Relaxation rate of a kinetically constrained spin chain

In equilibrium the sites of an infinite chain independently hold 0 or 1, with probabilities 1/2 and 1/2. Site i is redrawn at rate 1 in the surroundings 0·01, 0·10, 0·11, 1·00, 1·11 (the dot is site i), and is frozen otherwise. Bound the generator's gap Δ.

All bounds are rounded outwards (lower ones down, upper ones up). The percentage width comes from the printed bounds.

Minus the generator is H = Σhᵢ, where hᵢ = g(1 − average over site i), and the rate g depends on the context, which is written with a dot for that site. A site with 11 on its right is always mobile, so that string can spread to free any site, and only constants are invariant.

On 2 free sites (in parentheses) between fixed ones, the nonzero blocks of H are
0(00,01,11)01 (and 4 more with this spectrum): [[1,−1,0], [−1,2,−1], [0,−1,1]]/2, eigenvalues 0, 1/2, 3/2
0(00,01,10,11)10 (and 1 more with this spectrum): [[2,−1,−1,0], [−1,2,0,−1], [−1,0,1,0], [0,−1,0,1]]/2, characteristic polynomial x(x − 1)(2x² − 4x + 1), eigenvalues 0, (2 − √2)/2, 1, (2 + √2)/2
0(00,01,10,11)11: [[2,−1,−1,0], [−1,2,0,−1], [−1,0,2,−1], [0,−1,−1,2]]/2, eigenvalues 0, 1 (×2), 2

On 3 free sites, the slowest blocks of H are
0(000,001,010,011,100,101,110,111)01: [[1,−1,0,0,0,0,0,0], [−1,3,0,−1,0,−1,0,0], [0,0,1,0,0,0,−1,0], [0,−1,0,2,0,0,0,−1], [0,0,0,0,2,−1,−1,0], [0,−1,0,0,−1,2,0,0], [0,0,−1,0,−1,0,2,0], [0,0,0,−1,0,0,0,1]]/2, characteristic polynomial x(2x − 1)(x − 1)(2x² − 4x + 1)(4x³ − 14x² + 12x − 1), eigenvalues 0, 0.0932, (2 − √2)/2, 1/2, 1, …
1(000,001,010,011,100,110,111)00 (and 1 more with this spectrum): [[1,0,0,0,−1,0,0], [0,1,0,−1,0,0,0], [0,0,1,−1,0,0,0], [0,−1,−1,3,0,0,−1], [−1,0,0,0,2,−1,0], [0,0,0,0,−1,2,−1], [0,0,0,−1,0,−1,2]]/2, characteristic polynomial x(2x − 1)²(16x⁴ − 80x³ + 132x² − 76x + 7), eigenvalues 0, 0.113, 1/2 (×2), 1.09, 1.68, …

Upper bounds. A test function Σₓe^(ikx)uₓ gives Δ ≤ f/S, its Dirichlet form over its variance, per site. Below, [w] is 1 where the string w occurs and 0 elsewhere. For u = [000000] at k = 0, f sums probability × rate × |change|² over one direction of each move that contributes: 00000(1→0)01 1/256 × 1/2 × 4; 00000(1→0)1 1/128 × 1/2 × 1; 10000(1→0)01 1/256 × 1/2 × 1; 1(1→0)00000 1/128 × 1/2 × 1. S is the Fourier sum of the covariances at all distances. The best few distinct bounds from each length of string, with k the best multiple of π/2 or π/3 for each u:
u | mean | covariance at distance 0, 1, … | k | S | f | Δ ≤
[0] | 1/2 | 1/4 | 0 | 1/4 | 5/32 | 5/8
[00] | 1/4 | 3/16, 1/16 | 0 | 5/16 | 7/32 | 7/10
[10] | 1/4 | 3/16, −1/16 | π | 5/16 | 3/16 | 3/5
[000] | 1/8 | 7/64, 3/64, 1/64 | 0 | 15/64 | 9/64 | 3/5
[010] | 1/8 | 7/64, −1/64, 1/64 | π | 11/64 | 3/32 | 6/11
[0000] | 1/16 | 15/256, 7/256, 3/256, 1/256 | 0 | 37/256 | 9/128 | 18/37
[00000] | 1/32 | 31/1024, 15/1024, 7/1024, 3/1024, … | 0 | 83/1024 | 9/256 | 36/83
[000000] | 1/64 | 63/4096, 31/4096, 15/4096, 7/4096, … | 0 | 177/4096 | 9/512 | 24/59
Optimizing u on 2, 3, 7, 9 sites (2, 4, 64, 256 parameters, 0.3 s) gives Δ ≤ 0.559, 0.501, 0.301, 0.263 at k = π, π, 0, 0.

Lower bounds. Let εₘ be the least nonzero level of m consecutive terms with the worst fixed boundary. Terms more than 2 apart commute, so their products are ≥ 0, and ‖h‖ ≤ 1. Squaring the block and adding its translates, as Knabe did, then gives Δ ≥ (mεₘ − 2²)/(m − 2), which no length below makes positive. More flexibly, a semidefinite program makes Σᵢⱼhᵢhⱼ/(m − |i − j|) − γΣhᵢ/m + Y⊗1 − 1⊗Y ≥ 0 on the block, where Y acts on the excited states of m − 1 terms, within each class of strings that they connect. Over all translates Y cancels and only distant products are missing, so H² ≥ γH and Δ ≥ γ.
m | largest matrix | εₘ ≥ | that boundary | unknowns in Y | γ | seconds
3 | 8 | 0.0931 | 0…01 | 33 | fails (≈ −0.59) | 0.02
4 | 16 | 0.0843 | 1…00 | 196 | fails (≈ −0.084) | 0.04
5 | 32 | 0.0607 | 1…00 | 915 | 0.0292 | 0.4
6 | 64 | 0.0566 | 1…00 | 3906 | 0.0295 | 11
7 | 128 | 0.0519 | 1…00 | – | not run | 0.05
8 | 256 | 0.0482 | 1…00 | – | not run | 0.2

What mattered at m = 5. Each version of that inequality is limited by a worst block state (uncertified), whose products at distance 0, 1, … add up to about the best γ, in units of its energy. With Y = 0 it has 29, 13, 35, 8, 15% of its energy on successive terms, whereas Y forces equal shares.
version | % of its energy in the leading contexts | products by distance | γ
Y = 0 | 1·00: 44, 1·11: 40, 0·10: 10, 0·01: 5, the rest: 1 | 1.000, −0.215, −1.095, 0.025, 0.019 | none
no products beyond distance 2 | 1·00: 49, 1·11: 17, 0·01: 15, 0·10: 13, the rest: 6 | 1.000, −0.578, −0.535 | none
full | 1·00: 83, 0·10: 8, 1·11: 6, 0·11: 2, the rest: 1 | 1.0000, −0.9278, −0.1054, 0.0597, 0.0027 | 0.0292

So 0.0295 ≤ Δ ≤ 0.263, a width of 89% of the upper bound.